A Delsarte–Yudin test of the cross-polytope in 5 dimensions as a ground state of 1/(r² + 2) on S⁴

N = 10 classical particles lie on the unit sphere in ℝ⁵, and r is the chord between two. The energy E sums 1/(r² + 2) over all 45 pairs, and E₀ is its minimum. The candidate is the vectors in ℝ⁵ with 1 entry ±1 and any others 0, normalized.

Bounds are rounded outwards (lower ones down, upper ones up).

A vector that shares j nonzero positions with a given one, i of them with the opposite sign, can be chosen in C(1, j) C(j, i) C(4, 1 − j) 2^(1 − j) ways, and the inner product is j − 2i.

With t = x·y = 1 − r²/2, a pair has f(t) = 1/(4 − 2t). The zonal polynomials of S⁴ are P₁ = t, P₂ = (5t² − 1)/4, P₃ = (7t³ − 3t)/4, P₄ = (21t⁴ − 14t² + 1)/8, … Decimals are calculated from unrounded values, and then rounded.
t | partners n | f | P₂ | P₃ | P₄
−1 | 1 | 1/6 | 1 | −1 | 1
0 | 8 | 1/4 | −1/4 | 0 | 1/8
So E/N = ½ Σ n f = 13/12. The candidate's structure factors S_k = 1 + Σ n P_k are S₁ = 0, S₂ = 0, S₃ = 0, S₄ = 3, so it's a 3-design. Any configuration's S_k are sums of squares, and for h = Σ c_k P_k,
2E/N = 10c₀ − h(1) + Σ n (f − h) + Σ_(k≥1) c_k S_k.
A bound needs h ≤ f and c₁, c₂, … ≥ 0.

Equality needs h to touch f at each of the candidate's values of t, tangentially except at −1. That takes degree 2, which the design's strength covers. The divided differences of f at −1, 0, 0 are
order 0: 1/6, 1/4, 1/4
order 1: 1/12, 1/8
order 2: 1/24
Newton's products expand as
t + 1 = 1 + P₁
(t + 1)t = 1/5 + P₁ + (4/5) P₂
So h = 31/120 + (1/8) P₁ + (1/30) P₂. The slack f − h = (1/24)(t + 1)t²/(2 − t) is nonnegative on [−1, 1).

Hence E₀/N ≥ (10c₀ − h(1))/2 = (10 × 31/120 − 5/12)/2. Both slack sums vanish exactly on the candidate, so it is a ground state, and 1.083333 ≤ E₀/N ≤ 1.083334. Newton's products have no negative coefficient on P₁, P₂, …, so the proof works for every f with nonnegative derivatives: the candidate is universally optimal in Cohn and Kumar's sense.

Lower degrees give 1.065 (degree 1, contacts at −0.111).